Is the CCSD density matrix that of any state? The azide ion (N₃⁻) with N–N at 1.7 Å, (12e, 10o)

The model geometry is linear, with these bond lengths in Å: N1–N2, N2–N3 1.18. From there N1–N2 and N2–N3 are set to 1.7 Å, the pieces moving rigidly. H is the Coulomb Hamiltonian of 12 electrons in the 10 natural orbitals of a ¹Ag CASSCF/def2-SVP solution, with 5 inner orbitals (3 ag, 2 b₁u) kept full. This finite model is defined by its integrals in double precision, and its lower bounds say nothing about the continuum.

Orbitals (D2h labels; main atomic weights):
1 (ag): mainly s (σ); N2 2s 76%, N1/N3 2p 19%
2 (b₂u), 3 (b₃u): π(N–N); N2 2p 58%, N1/N3 2p 41%
4 (b₁u): σ(N–N); N1/N3 2p 54%, N2 2p 45%
5 (b₂g), 6 (b₃g): nonbonding π; N1/N3 2p 99%
7 (b₂u), 8 (b₃u): π*(N–N); N1/N3 2p 59%, N2 2p 41%
9 (ag): σ*(N–N); N1/N3 2p 81%, N2 2s 17%
10 (b₁u): σ*(N–N); N2 2p 47%, N1/N3 2p 45%

The determinant Φ with occupations |2222220000⟩ lies at −162.6381 hartree. E is H's lowest singlet eigenvalue, in millihartree (mEh) from there, and −E will be called the correlation energy. Which positivity conditions do the CCSD moments break, and does that take the CCSD energy below E?

Energy bounds are rounded outwards (lower ones down, upper ones up), and the Hartree–Fock, MP2, CCSD and CCSD(T) energies towards E. The bounds' gaps, and the percentages that follow, come from the printed numbers.

⟨H⟩ is linear in the one- and two-electron density matrices (the moments), so its minimum under conditions that every state obeys is a lower bound, here certified in interval arithmetic. The minimizing moments are called the optimum. With annihilators a, occupations n = a†a and their total N, ⟨B†B⟩ ≥ 0 for any linear combination B of monomials aa (D), a†a† (Q) or a†a (G). For aaa (T1) or a†aa (T2), the three-electron terms cancel in ⟨B†B + BB†⟩ ≥ 0. The moments are spin-invariant, and obey the sum rules ⟨X(N − 12)⟩ = ⟨XS_z⟩ = 0 for X = 1 or a†a.

Full CI (1,844 ¹Ag functions) gives a state Ψ with the leading weights |2222220000⟩ 0.661, |2222111100⟩ 0.048, |2222202000⟩ 0.034, |2222020200⟩ 0.034, |2112221100⟩ 0.018, |2221120110⟩ 0.017. Another singlet lies only about 72 mEh higher, so an optimum may resemble a mixture of states more than Ψ. Ψ proves E ≤ −403.66 and is numerically exact, so a lower bound's gap to that is its own slack. MP2, CCSD (iterated from the CISD amplitudes) and CCSD(T) are floating-point values for the same H, on the restricted Hartree–Fock solution that Φ relaxes to. Its HOMO–LUMO gap is 0.35 hartree. In mEh from Φ, it lies at −19.32, MP2 at −431.82, CCSD at −345.52 and CCSD(T) at −402.35.

The CCSD moments are symmetrized matrix elements between its left (Λ) and right states. They obey the sum rules and give its energy, but since the two states differ, squares need not be positive. Like the optima, they are uncertified. In this selection, n with no arrow counts both spins, and S is an orbital's spin.
rounded mean of | Ψ | CCSD | DQG+T1+T2 | DQG
n₁ | 1.966 | 1.974 | 1.959 | 1.944
n₂, n₃ | 1.891 | 1.936 | 1.873 | 1.857
n₄ | 1.865 | 1.885 | 1.847 | 1.853
n₅, n₆ | 1.782 | 1.895 | 1.741 | 1.711
n₇, n₈ | 0.322 | 0.163 | 0.369 | 0.378
n₉ | 0.120 | 0.100 | 0.156 | 0.221
n₁₀ | 0.060 | 0.052 | 0.072 | 0.090
a†₈↑a†₈↓a₅↓a₅↑ | −0.182 | −0.139 | −0.183 | −0.234
a†₇↑a†₇↓a₂↓a₂↑ | −0.119 | −0.111 | −0.120 | −0.126
a†₉↑a†₉↓a₄↓a₄↑ | −0.094 | −0.065 | −0.111 | −0.160
S₅·S₈ | −0.055 | −0.036 | −0.057 | −0.046
S₄·S₉ | −0.032 | −0.037 | −0.029 | −0.022

An eigenvalue is the least value of a condition's mean square over B with coefficients of norm 1. For the CCSD moments:
condition | eigenvalue | its operator B
D | −0.0015 | 1.00 a₈↑a₇↑ + …
Q | −0.0018 | 0.55 a†₅↑a†₆↓ − 0.55 a†₅↓a†₆↑ + 0.42 a†₂↑a†₃↓ − 0.42 a†₂↓a†₃↑ + 0.13 a†₇↑a†₈↓ + …
G | −0.0033 | 0.52 a†₄↑a₁₀↑ + 0.52 a†₄↓a₁₀↓ − 0.31 a†₂↑a₇↑ − 0.31 a†₂↓a₇↓ − 0.31 a†₃↑a₈↑ + …
T1 | −0.00073 | 0.78 a₈↓a₈↑a₃↑ + 0.35 a₈↓a₇↑a₂↑ − 0.27 a₈↑a₇↓a₂↑ − 0.21 a₉↑a₈↓a₁↑ − 0.18 a₁₀↓a₁₀↑a₃↑ + …
T2 | −0.0043 | 0.37 n₈↓a₈↑ + 0.28 a†₄↑a₁₀↑a₃↑ + 0.25 n₇↓a₈↑ + 0.22 a†₄↑a₉↑a₅↑ + 0.21 n₉↓a₈↑ + …

CCSD violates D, for example on orbitals 2, 3 [π(N–N)], 5, 6 [nonbonding π] and 7, 8 [π*(N–N)]. Take B₁ = a₃↑a₂↑, B₂ = a₆↑a₅↑ and B₃ = a₈↑a₇↑.
rounded mean of | Ψ | CCSD
B₁†B₁ = n₂↑n₃↑ | 0.8991 | 0.9369
B₂†B₂ = n₅↑n₆↑ | 0.8076 | 0.8981
B₃†B₃ = n₇↑n₈↑ | 0.0486 | 0.0037
B₁†B₂ = a†₂↑a†₃↑a₆↑a₅↑ | −0.0002 | −0.0021
B₁†B₃ = a†₂↑a†₃↑a₈↑a₇↑ | −0.0438 | −0.0348
B₂†B₃ = a†₅↑a†₆↑a₈↑a₇↑ | 0.0787 | 0.0588
For B = B₁ − B₂ + 17B₃, the last column gives ⟨B†B⟩ = 0.9369 + 0.8981 + 289×0.0037 + 2×0.0021 − 34×0.0348 − 34×0.0588 = −0.2739, against 11.5875 in Ψ.

CCSD violates Q, for example on orbitals 2, 3 [π(N–N)] and 7, 8 [π*(N–N)]. Take B₁ = a†₇↑a†₈↑ and B₂ = a†₂↑a†₃↑.
rounded mean of | Ψ | CCSD
B₁†B₁ = (1−n₇↑)(1−n₈↑) = 1 − n₇↑ − n₈↑ + n₇↑n₈↑ | 0.7268 | 0.8407
B₂†B₂ = (1−n₂↑)(1−n₃↑) = 1 − n₂↑ − n₃↑ + n₂↑n₃↑ | 0.0080 | 0.0007
B₁†B₂ = a₈↑a₇↑a†₂↑a†₃↑ = a†₂↑a†₃↑a₈↑a₇↑ | −0.0438 | −0.0348
In the last column the cross term's size exceeds the Cauchy–Schwarz limit √(0.8407×0.0007) = 0.0243. For B = B₁ + 17B₂, ⟨B†B⟩ = 0.8407 + 289×0.0007 − 34×0.0348 = −0.1402, against 1.5496 in Ψ.

CCSD violates G, for example on orbitals 2 [π(N–N)] and 8 [π*(N–N)]. Take B₁ = a†₂↑a₈↑ and B₂ = a†₂↓a₈↓.
rounded mean of | Ψ | CCSD
B₁†B₁ = (1−n₂↑)n₈↑ = n₈↑ − n₂↑n₈↑ | 0.0171 | 0.0018
B₂†B₂ = (1−n₂↓)n₈↓ = n₈↓ − n₂↓n₈↓ | 0.0171 | 0.0018
B₁†B₂ = a†₈↑a₂↑a†₂↓a₈↓ = −a†₂↓a†₈↑a₈↓a₂↑ | −0.0035 | −0.0026
In the last column the cross term's size exceeds the Cauchy–Schwarz limit √(0.0018×0.0018) = 0.0018. For B = B₁ + B₂, ⟨B†B⟩ = 0.0018 + 0.0018 − 2×0.0026 = −0.0016, against 0.0272 in Ψ.

The lower bounds L are:
conditions | L | gap over −E | seconds
DQ | −3057.95 | 658% | 0.08
DQG | −471.92 | 17% | 0.1
DQG+T1 | −457.95 | 13% | 0.3
DQG+T1+T2 | −419.44 | 3.9% | 2.5
Each comes with an identity ⟨H⟩ − L = a sum of squares, which holds for any moments that obey the sum rules. Split by condition, the certificates found give, in mEh:
certificate | moments | D | Q | G | T1 | T2 | rounding | ⟨H⟩ − L
DQ | Ψ | 283.05 | 2371.23 | – | – | – | 0.01 | 2654.29
DQ | CCSD | 268.06 | 2444.38 | – | – | – | −0.01 | 2712.43
DQG | Ψ | 3.24 | 21.93 | 43.08 | – | – | 0.01 | 68.26
DQG | CCSD | 3.01 | 24.84 | 98.56 | – | – | −0.01 | 126.40
DQG+T1 | Ψ | 0.02 | 9.00 | 29.01 | 16.24 | – | 0.02 | 54.29
DQG+T1 | CCSD | 0.01 | 12.09 | 86.95 | 13.39 | – | −0.01 | 112.43
DQG+T1+T2 | Ψ | 0.01 | 1.74 | 4.66 | 0.00 | 9.35 | 0.02 | 15.78
DQG+T1+T2 | CCSD | 0.00 | 4.33 | 26.29 | 0.00 | 43.31 | −0.01 | 73.92

CCSD is at least 58.14 mEh above E (about 14% of −E), although no state has its moments. CCSD(T) is at least 1.31 mEh above E (about 0.32% of −E). Only DQG+T1+T2 shows that MP2 is below E, and puts it at least 12.38 mEh below (about 3.1% of −E).